Four strictly correlated electrons in a dot of 13 squares

In the continuous plane, the density ρ is constant on unit squares, listed with their lowest corners: A (1,0) 0.4, B (0,1) 0.4, C (1,1) 0.9, D (2,1) 0.4, E (0,2) 0.3, F (1,2) 0.4, G (2,2) 0.3, H (3,2) 0.2, J (0,3) 0.2, K (2,3) 0.15, L (0,4) 0.1, M (1,4) 0.15, P (2,4) 0.1. Pairs at distance d repel with w = 1/d. V is the least mean repulsion of any plan, a joint distribution of the 4 positions with density ρ.

Bounds on V are rounded outwards (lower ones down, upper ones up). Gaps come from the printed numbers.

With ∫rρ = (6.35, 8.55) and ∫r²ρ ≈ 36.267, the mean d² of a pair is at most (2/3)(36.267 − 113.425/4) ≈ 5.274, which would need a fixed centre of mass. As w is falling and convex in d², V ≥ 2.612.

A plan on cell centres becomes a continuous one, with the same distances, when all particles slide together across their cells. This one gives V ≤ 3.535:
probability | cells | d² | repulsion, rounded
0.1 | ABDF | 2, 2, 4, 4, 2, 2 | 0.7071 + 0.7071 + 0.5000 + 0.5000 + 0.7071 + 0.7071 = 3.8284
0.1 | ACFM | 1, 4, 16, 1, 9, 4 | 1.0000 + 0.5000 + 0.2500 + 1.0000 + 0.3333 + 0.5000 = 3.5833
0.2 | ACGJ | 1, 5, 10, 2, 5, 5 | 1.0000 + 0.4472 + 0.3162 + 0.7071 + 0.4472 + 0.4472 = 3.3649
0.2 | BCFH | 1, 2, 10, 1, 5, 4 | 1.0000 + 0.7071 + 0.3162 + 1.0000 + 0.4472 + 0.5000 = 3.9705
0.1 | BCGL | 1, 5, 9, 2, 10, 8 | 1.0000 + 0.4472 + 0.3333 + 0.7071 + 0.3162 + 0.3536 = 3.1574
0.15 | CDEK | 1, 2, 5, 5, 4, 5 | 1.0000 + 0.7071 + 0.4472 + 0.4472 + 0.5000 + 0.4472 = 3.5487
0.05 | CDEM | 1, 2, 9, 5, 10, 5 | 1.0000 + 0.7071 + 0.3333 + 0.4472 + 0.3162 + 0.4472 = 3.2510
0.1 | CDEP | 1, 2, 10, 5, 9, 8 | 1.0000 + 0.7071 + 0.3162 + 0.4472 + 0.3333 + 0.3536 = 3.1574

For a lower bound, take any plan and round each coordinate up or down at random, independently and without bias, to a mesh of spacing h. That adds a variance of h²/6 on average, so if w″ ≤ κ the repulsion rises by at most κh²/6 for each pair and axis, or 2κh² in all. Lowering 1/d to (3c² − d²)/(2c³) for d < c makes κ = 2/c³. Whatever the plan, each cell's weight goes equally to its corners, giving node occupations m. So for any potential u on the nodes, the rounded plan costs at least the mesh bound, Σmu + min(repulsion − Σu), minimized over all their configurations. For h = 1 and c = 2.2, with an optimal u rounded:
y = 0, x = 1, 2: m = 0.1, 0.1; u = 0.413, 0.431
y = 1, x = 0, 1, 2, 3: m = 0.1, 0.425, 0.425, 0.1; u = 0.49, 0.779, 0.826, 0.569
y = 2, x = 0, 1, 2, 3, 4: m = 0.175, 0.5, 0.5, 0.225, 0.05; u = 0.611, 0.939, 0.986, 0.722, 0.319
y = 3, x = 0, 1, 2, 3, 4: m = 0.125, 0.225, 0.2125, 0.1625, 0.05; u = 0.487, 0.779, 0.826, 0.574, 0.226
y = 4, x = 0, 1, 2, 3: m = 0.075, 0.1125, 0.1, 0.0625; u = 0.226, 0.413, 0.431, 0.266
y = 5, x = 0, 1, 2, 3: m = 0.025, 0.0625, 0.0625, 0.025; u = 0, 0.085, 0.101, 0.03
Rounded down, Σmu is 2.7720 and the minimum is −0.0976, with particles at (2, 0), (0, 2), (2, 3) and (2, 3).

Finer meshes, with upper bounds from sliding plans across cells of side h (the best of which stands for V in gap/V), give
h | nodes | c | mesh bound | 2κh², rounded up | V ≥ | V ≤ | gap/V | time
1 | 24 | 2.2 | 2.674 | 0.376 | 2.298 | 3.535 | 39% | 0.06 s
1/2 | 74 | 1.7 | 2.979 | 0.204 | 2.775 | 3.256 | 15% | 1 s
1/3 | 150 | 1.5 | 3.076 | 0.132 | 2.944 | 3.211 | 8.3% | 12 s

Averages over the finest plan (uncertified):
one electron in | the others' centre | nearest neighbour
A, around (1.5, 0.5) | (1.6, 2.5) | 1.3
B, around (0.5, 1.5) | (2.0, 2.4) | 1.4
C, around (1.5, 1.5) | (1.6, 2.3) | 1.3
D, around (2.5, 1.5) | (1.3, 2.5) | 1.3
E, around (0.5, 2.5) | (2.0, 2.0) | 1.5
F, around (1.5, 2.5) | (1.7, 2.1) | 1.3
G, around (2.5, 2.5) | (1.1, 2.0) | 1.5
H, around (3.5, 2.5) | (1.2, 1.9) | 1.9
J, around (0.5, 3.5) | (1.9, 1.6) | 2.0
K, around (2.5, 3.5) | (1.3, 1.6) | 1.9
L, around (0.5, 4.5) | (1.7, 1.8) | 2.5
M, around (1.5, 4.5) | (1.6, 1.7) | 2.4
P, around (2.5, 4.5) | (1.4, 1.7) | 2.5